Is there a gap in a qutrit chain with the moves 01 ↔ 22 and 11 ↔ 20?

Each site of an infinite chain has the states |0⟩, |1⟩, |2⟩, and H = Σhᵢ, where hᵢ acts on 2 consecutive sites as P₁ + P₂ + 2P₃, with orthogonal projectors on
P₁: |01⟩ − |22⟩
P₂: 2|11⟩ − |20⟩
P₃: the span of |02⟩, |12⟩, |21⟩
Bound Δ, the infimum of the positive spectrum over all finite defects and domain walls between zero-energy states.

All bounds are rounded outwards (lower ones down, upper ones up). The percentage width comes from the printed bounds, as does the percentage after “at least”, which is rounded down.

Up to period 3, the repeating pattern on which no term acts is 0.

Upper bounds. H maps a finite defect in such patterns only to other shapes and positions of it, and any positive level among these is at least Δ. A search of hundreds of defects for low levels gave these examples:
- …000 21 000… cannot move. On it H = 4.
- …000 2 000…, …000 11 000… and …000 221 000… form a closed class, which stays in place. On it 10H = [[22,−4,0], [−4,13,−5], [0,−5,45]]. Here the lowest level is at most 1.084, a root of 5x³ − 40x² + 91x − 58.
- …000 1 000…, …000 22 000… and …000 211 000… form a closed class, which stays in place. On it 10H = [[5,−5,0], [−5,27,−4], [0,−4,48]]. Here the lowest level is at most 0.390046, a root of 10x³ − 80x² + 163x − 52.

On 3 sites, h₁+h₂ splits the strings on which it acts into connected classes:
001 022 (and 1 more with this spectrum): [[1,−1], [−1,5]]/2, characteristic polynomial x² − 3x + 1, eigenvalues (3 − √5)/2, (3 + √5)/2
002 (and 2 more with this spectrum): 2
010 211 220: [[5,0,−5], [0,28,−4], [−5,−4,7]]/10, characteristic polynomial 10x³ − 40x² + 33x − 2, eigenvalues 0.0658, 1.06, 2.88
011 020 221: [[13,−4,−5], [−4,22,0], [−5,0,25]]/10, characteristic polynomial (x − 1)(5x² − 25x + 31), eigenvalues 1, (25 − √5)/10, (25 + √5)/10
012 111 120 201 222: [[25,0,0,0,−5], [0,16,−4,−4,0], [0,−4,22,0,0], [0,−4,0,7,−5], [−5,0,0,−5,10]]/10, characteristic polynomial 100x⁵ − 800x⁴ + 2361x³ − 3106x² + 1697x − 240, eigenvalues 0.210, 1.11, 1.60, 2.42, …
021 (and 2 more with this spectrum): 4
110 200: [[4,−2], [−2,1]]/5, eigenvalues 0, 1
112 202: [[14,−2], [−2,11]]/5, eigenvalues 2, 3

A short certificate, checked exactly, is M = 0.36{h₁,h₂} + 0.64{h₂,h₃} + {h₁,h₃} + ΣᵢΣ_P aᵢ(P) g(P) Pᵢ ≥ 0, where h = Σg(P) P:
projector | g | a₁, a₂, a₃ | g − Σa
P₁ | 1 | 0.2, 0.28, 0.31 | 0.21
P₂ | 1 | 0.2, 0.8, −0.21 | 0.21
P₃ | 2 | 0.4, 1.35, 0.04 | 0.21
The anticommutators have total weight 1 at each distance up to 2, as in H², and farther terms commute and have products ≥ 0. So the translates of M add up to at most H² − 0.21H, and Δ ≥ 0.21.

Lower bounds. Let εₘ be the least nonzero level of m consecutive terms with open ends. Terms more than 1 apart commute, so their products are ≥ 0, and ‖h‖ ≤ 2. Squaring the block and adding its translates, as Knabe did, then gives Δ ≥ (mεₘ − 2)/(m − 1), which no length below makes positive. More flexibly, a semidefinite program makes Σᵢⱼhᵢhⱼ/(m − |i − j|) − γΣhᵢ/m + Y⊗1 − 1⊗Y ≥ 0 on the block, where Y acts on the excited states of m − 1 terms, within each class of strings that they connect. Over all translates Y cancels and only distant products are missing, so H² ≥ γH and Δ ≥ γ.
m | largest matrix | εₘ ≥ | in the class of | unknowns in Y | γ | seconds
2 | 5 | 0.0657 | 010 | 5 | fails (≈ −0.69) | 0.02
3 | 10 | 0.0657 | 0100 | 43 | 0.390045 | 0.08
4 | 22 | 0.0657 | 01000 | – | not run | 0.03
5 | 57 | 0.0657 | 010000 | – | not run | 0.07
6 | 131 | 0.0657 | 0100000 | – | not run | 0.2

What mattered at m = 3. Each version of that inequality is limited by a worst block state (uncertified), whose products at distance 0, 1, … add up to about the best γ, in units of its energy. With Y = 0 it has 39, 61, ≈0% of its energy on successive terms, whereas Y forces equal shares.
version | % of its energy in the leading parts of h | products by distance | γ
Y = 0 | P₂: 61, P₃: 33, P₁: 6 | 1.336, −1.890, ≈0 | none
no products beyond distance 1 | P₁: 62, P₃: 35, P₂: 3 | 1.3460, −1.2471 | 0.0989
full | P₁: 74, P₃: 24, P₂: 2 | 1.240, −0.914, 0.063 | 0.390045

So 0.390045 ≤ Δ ≤ 0.390046, a width of under 0.001% of the upper bound. The level ε₆ ≤ 0.0658, with 35, 65, ≈0, ≈0, ≈0, ≈0% of its energy on successive terms, lies at least 83% below Δ: the ends put it inside the bulk gap.